From DQG towards DQG+T1+T2, one inequality at a time: triplet difluorocarbene (CF₂), (6e, 6o)

The model geometry, chosen for the triplet, is C2v, with these bond lengths in Å: each C–F 1.31. Angle: F1–C–F2 120°. H is the Coulomb Hamiltonian of 6 electrons in the 6 natural orbitals of a ³B₁ CASSCF/def2-SVP solution, with 9 inner orbitals (4 a₁, 1 a₂, 1 b₁, 3 b₂) kept full. This finite model is defined by its integrals in double precision, and its lower bounds say nothing about the continuum.

Orbitals (C2v labels; main atomic weights):
1 (a₁): σ(C–F); F 2p 65%, C 2s 26%
2 (b₂): σ(C–F); F 2p 71%, C 2p 25%
3 (a₁): on C; C 2p 46%, C 2s 44%
4 (b₁): C 2pπ
5 (a₁): σ*(C–F); C 2p 34%, C 2s 25%, F 2p 23%, non-valence 11%
6 (b₂): σ*(C–F); C 2p 55%, F 2p 19%, non-valence 17%

The determinant Φ with occupations |221100⟩ and unpaired spins up lies at −236.4158 hartree. E is H's lowest triplet eigenvalue, in millihartree (mEh) from there, and −E will be called the correlation energy. Starting from the DQG lower bound, how much does each short violated inequality of type T1 or T2 buy?

Energy bounds are rounded outwards (lower ones down, upper ones up). The gaps and percentages that follow come from the printed numbers.

⟨H⟩ is linear in the one- and two-electron density matrices (the moments), so its minimum under conditions that every state obeys is a lower bound, here certified in interval arithmetic. The minimizing moments are called the optimum. With annihilators a, occupations n = a†a and their total N, ⟨B†B⟩ ≥ 0 for any linear combination B of monomials aa (D), a†a† (Q) or a†a (G). For aaa (T1) or a†aa (T2), the three-electron terms cancel in ⟨B†B + BB†⟩ ≥ 0. With S_z = S = 1, the sum rules are ⟨X(N↑ − 4)⟩ = ⟨X(N↓ − 2)⟩ = ⟨XS₊⟩ = 0 for X = 1 or a†a.

Full CI (51 ³B₁ functions) gives a state Ψ with the leading weights |221100⟩ 0.980, |111111⟩ 0.0070, |021120⟩ 0.0026, |201120⟩ 0.0024, |201102⟩ 0.0024, |121110⟩ 0.0011 and occupations 1.983, 1.979, 1.001, 1.000, 0.021, 0.016. Ψ proves E ≤ −46.7377 and is numerically exact, so a lower bound's gap to that is its own slack. DQG gives E ≥ −47.667, a gap of 2.0% of the correlation energy, and DQG+T1+T2 gives E ≥ −46.7389 (0.0026%, in 1.3 s). Each step below finds a few monomials that expose a violation in the last optimum, imposes the condition on all their combinations (a small block of its matrix), and minimizes again. Progress is given as a share of the way from DQG to DQG+T1+T2. Moments are uncertified, and those of the DQG optimum include the occupations 1.982, 1.979, 1.001, 1.000, 0.022, 0.017.

Step 1. The optimum violates T1 on orbitals 1, 2 [σ(C–F)], 3 [on C] and 5 [σ*(C–F)]. Take B₁ = a₅↓a₂↓a₂↑, B₂ = a₅↓a₁↓a₁↑ and B₃ = a₅↓a₃↑a₁↓ (braces are anticommutators).
rounded mean of | Ψ | DQG
{B₁†, B₁} = n₂↑n₂↓n₅↓ + (1−n₂↑)(1−n₂↓)(1−n₅↓) = 1 − n₂↑ − n₂↓ − n₅↓ + n₂↑n₂↓ + n₂↑n₅↓ + n₂↓n₅↓ | 0.00629 | 0.00720
{B₂†, B₂} = n₁↑n₁↓n₅↓ + (1−n₁↑)(1−n₁↓)(1−n₅↓) | 0.00412 | 0.00333
{B₃†, B₃} = n₁↓n₃↑n₅↓ + (1−n₁↓)(1−n₃↑)(1−n₅↓) | 0.00416 | 0.00320
{B₁†, B₂} = [n₅↓ + (1−n₅↓)]a†₂↑a†₂↓a₁↓a₁↑ = a†₂↑a†₂↓a₁↓a₁↑ | 0.00448 | 0.00473
{B₁†, B₃} = [n₅↓ + (1−n₅↓)]a†₂↑a†₂↓a₃↑a₁↓ = a†₂↑a†₂↓a₃↑a₁↓ | −0.00177 | −0.00166
{B₂†, B₃} = −[n₁↓n₅↓ − (1−n₁↓)(1−n₅↓)]a†₁↑a₃↑ = (1 − n₁↓ − n₅↓)a†₁↑a₃↑ | 0.00035 | 0.00095
For B = B₁ − 2B₂ + B₃, the last column gives ⟨B†B + BB†⟩ = 0.00720 + 4×0.00333 + 0.00320 − 4×0.00473 − 2×0.00166 − 4×0.00095 = −0.00232, against 0.00407 in Ψ. Then E ≥ −47.613, up by 0.054, and 5.8% of the way.

Step 2. The optimum violates T1 on orbitals 2 [σ(C–F)], 3 [on C] and 5, 6 [σ*(C–F)]. Take B₁ = a₆↓a₃↓a₂↑ and B₂ = a₆↓a₅↓a₂↑.
rounded mean of | Ψ | after step 1
{B₁†, B₁} = n₂↑n₃↓n₆↓ + (1−n₂↑)(1−n₃↓)(1−n₆↓) = 1 − n₂↑ − n₃↓ − n₆↓ + n₂↑n₃↓ + n₂↑n₆↓ + n₃↓n₆↓ | 0.0045 | 0.0034
{B₂†, B₂} = n₂↑n₅↓n₆↓ + (1−n₂↑)(1−n₅↓)(1−n₆↓) | 0.0015 | 0.0014
{B₁†, B₂} = [n₂↑n₆↓ − (1−n₂↑)(1−n₆↓)]a†₃↓a₅↓ = −(1 − n₂↑ − n₆↓)a†₃↓a₅↓ | −0.0025 | −0.0028
In the last column the cross term's size exceeds the Cauchy–Schwarz limit √(0.0034×0.0014) = 0.0022. For B = B₁ + B₂, ⟨B†B + BB†⟩ = 0.0034 + 0.0014 − 2×0.0028 = −0.0008, against 0.0010 in Ψ. Then E ≥ −47.582, up by 0.031, and 9.2% of the way.

Step 3. The optimum violates T2 on orbitals 4 [C 2pπ] and 6 [σ*(C–F)]. For B = a†₆↑a₄↓a₄↑, {B†, B} = n₄↑n₄↓(1−n₆↑) + (1−n₄↑)(1−n₄↓)n₆↑ = n₆↑ + n₄↑n₄↓ − n₄↑n₆↑ − n₄↓n₆↑ has the rounded mean 0.0000 in Ψ, but −0.0004 in that optimum. Then E ≥ −47.568, up by 0.014, and 11% of the way.

Step 4. The optimum violates T1 on orbitals 1, 2 [σ(C–F)], 3 [on C] and 5 [σ*(C–F)]. Take B₁ = a₃↑a₁↓a₁↑, B₂ = a₃↑a₂↓a₂↑ and B₃ = a₅↓a₅↑a₃↑.
rounded mean of | Ψ | after step 3
{B₁†, B₁} = n₁↑n₁↓n₃↑ + (1−n₁↑)(1−n₁↓)(1−n₃↑) = 1 − n₁↑ − n₁↓ − n₃↑ + n₁↑n₁↓ + n₁↑n₃↑ + n₁↓n₃↑ | 0.98562 | 0.98626
{B₂†, B₂} = n₂↑n₂↓n₃↑ + (1−n₂↑)(1−n₂↓)(1−n₃↑) | 0.98443 | 0.98486
{B₃†, B₃} = n₃↑n₅↑n₅↓ + (1−n₃↑)(1−n₅↑)(1−n₅↓) | 0.00521 | 0.00529
{B₁†, B₂} = [n₃↑ + (1−n₃↑)]a†₁↑a†₁↓a₂↓a₂↑ = a†₁↑a†₁↓a₂↓a₂↑ | 0.00448 | 0.00456
{B₁†, B₃} = [n₃↑ + (1−n₃↑)]a†₁↑a†₁↓a₅↓a₅↑ = a†₁↑a†₁↓a₅↓a₅↑ | −0.05112 | −0.05722
{B₂†, B₃} = [n₃↑ + (1−n₃↑)]a†₂↑a†₂↓a₅↓a₅↑ = a†₂↑a†₂↓a₅↓a₅↑ | −0.04909 | −0.04786
For B = B₁ + B₂ + 17B₃, the last column gives ⟨B†B + BB†⟩ = 0.98626 + 0.98486 + 289×0.00529 + 2×0.00456 − 34×0.05722 − 34×0.04786 = −0.06367, against 0.07756 in Ψ. Then E ≥ −47.546, up by 0.022, and 13% of the way.

Step 5. The optimum violates T1 on orbitals 1 [σ(C–F)], 3 [on C] and 5 [σ*(C–F)]. Take B₁ = a₅↓a₃↑a₁↑ and B₂ = a₃↓a₃↑a₁↑.
rounded mean of | Ψ | after step 4
{B₁†, B₁} = n₁↑n₃↑n₅↓ + (1−n₁↑)(1−n₃↑)(1−n₅↓) = 1 − n₁↑ − n₃↑ − n₅↓ + n₁↑n₃↑ + n₁↑n₅↓ + n₃↑n₅↓ | 0.00450 | 0.00364
{B₂†, B₂} = n₁↑n₃↑n₃↓ + (1−n₁↑)(1−n₃↑)(1−n₃↓) | 0.00147 | 0.00184
{B₁†, B₂} = [n₁↑n₃↑ − (1−n₁↑)(1−n₃↑)]a†₅↓a₃↓ = −(1 − n₁↑ − n₃↑)a†₅↓a₃↓ | 0.00257 | 0.00277
In the last column the cross term's size exceeds the Cauchy–Schwarz limit √(0.00364×0.00184) = 0.00259. For B = 2B₁ − 3B₂, ⟨B†B + BB†⟩ = 4×0.00364 + 9×0.00184 − 12×0.00277 = −0.00212, against 0.00039 in Ψ. Then E ≥ −47.540, up by 0.006, and 14% of the way.

Step 6. The optimum violates T1 on orbitals 1 [σ(C–F)] and 5, 6 [σ*(C–F)]. Take B₁ = a₆↓a₅↑a₁↑ and B₂ = a₆↑a₅↑a₁↓.
rounded mean of | Ψ | after step 5
{B₁†, B₁} = n₁↑n₅↑n₆↓ + (1−n₁↑)(1−n₅↑)(1−n₆↓) = 1 − n₁↑ − n₅↑ − n₆↓ + n₁↑n₅↑ + n₁↑n₆↓ + n₅↑n₆↓ | 0.00369 | 0.00298
{B₂†, B₂} = n₁↓n₅↑n₆↑ + (1−n₁↓)(1−n₅↑)(1−n₆↑) | 0.00018 | −0.00005
{B₁†, B₂} = [n₅↑ + (1−n₅↑)]a†₁↑a†₆↓a₆↑a₁↓ = a†₁↑a†₆↓a₆↑a₁↓ | 0.00059 | 0.00064
The last column's −0.00005 for B₂ is already impossible, and the cross term makes it worse. For B = B₁ − 3B₂, ⟨B†B + BB†⟩ = 0.00298 − 9×0.00005 − 6×0.00064 = −0.00131, against 0.00177 in Ψ. Then E ≥ −47.538, up by 0.002, and 14% of the way.

Step 7. The optimum violates T1 on orbitals 1 [σ(C–F)], 3 [on C] and 5, 6 [σ*(C–F)]. Take B₁ = a₆↓a₃↓a₃↑ and B₂ = a₆↓a₅↓a₁↑.
rounded mean of | Ψ | after step 6
{B₁†, B₁} = n₃↑n₃↓n₆↓ + (1−n₃↑)(1−n₃↓)(1−n₆↓) = 1 − n₃↑ − n₃↓ − n₆↓ + n₃↑n₃↓ + n₃↑n₆↓ + n₃↓n₆↓ | 0.00095 | 0.00127
{B₂†, B₂} = n₁↑n₅↓n₆↓ + (1−n₁↑)(1−n₅↓)(1−n₆↓) | 0.00082 | 0.00029
{B₁†, B₂} = [n₆↓ + (1−n₆↓)]a†₃↑a†₃↓a₅↓a₁↑ = a†₃↑a†₃↓a₅↓a₁↑ | −0.00078 | −0.00079
In the last column the cross term's size exceeds the Cauchy–Schwarz limit √(0.00127×0.00029) = 0.00061. For B = B₁ + 2B₂, ⟨B†B + BB†⟩ = 0.00127 + 4×0.00029 − 4×0.00079 = −0.00073, against 0.00111 in Ψ. Then E ≥ −47.535, up by 0.003, and 14% of the way.

Step 8. The optimum violates T2 on orbitals 2 [σ(C–F)] and 4 [C 2pπ]. For B = a†₂↑a₄↓a₄↑, {B†, B} = (1−n₂↑)n₄↑n₄↓ + n₂↑(1−n₄↑)(1−n₄↓) = n₂↑ − n₂↑n₄↑ − n₂↑n₄↓ + n₄↑n₄↓ has the rounded mean 0.00000 in Ψ, but −0.00009 in that optimum. Then E ≥ −47.533, up by 0.002, and 14% of the way.

Some later steps, taken in the same way:
step | type | the block's lowest eigenvalue | E ≥ | of the way | gap over −E
10 | T1 | −0.00023 | −47.503 | 18% | 1.6%
15 | T1 | −0.00025 | −47.471 | 21% | 1.6%
20 | T2 | −0.00019 | −47.440 | 24% | 1.5%
30 | T1 | −0.000031 | −47.404 | 28% | 1.4%
40 | T1 | −0.00012 | −47.342 | 35% | 1.3%

At step 10, withdrawing the block of step 1, 2, 3, 4, 5, 6, 7 or 8 would cost 0.025, 0.023, 0.001, 0.021, 0.004, 0.003, under 0.001 or under 0.001 mEh. After step 40, the whole matrices still have an eigenvalue of −0.00042 in T1 and −0.00074 in T2.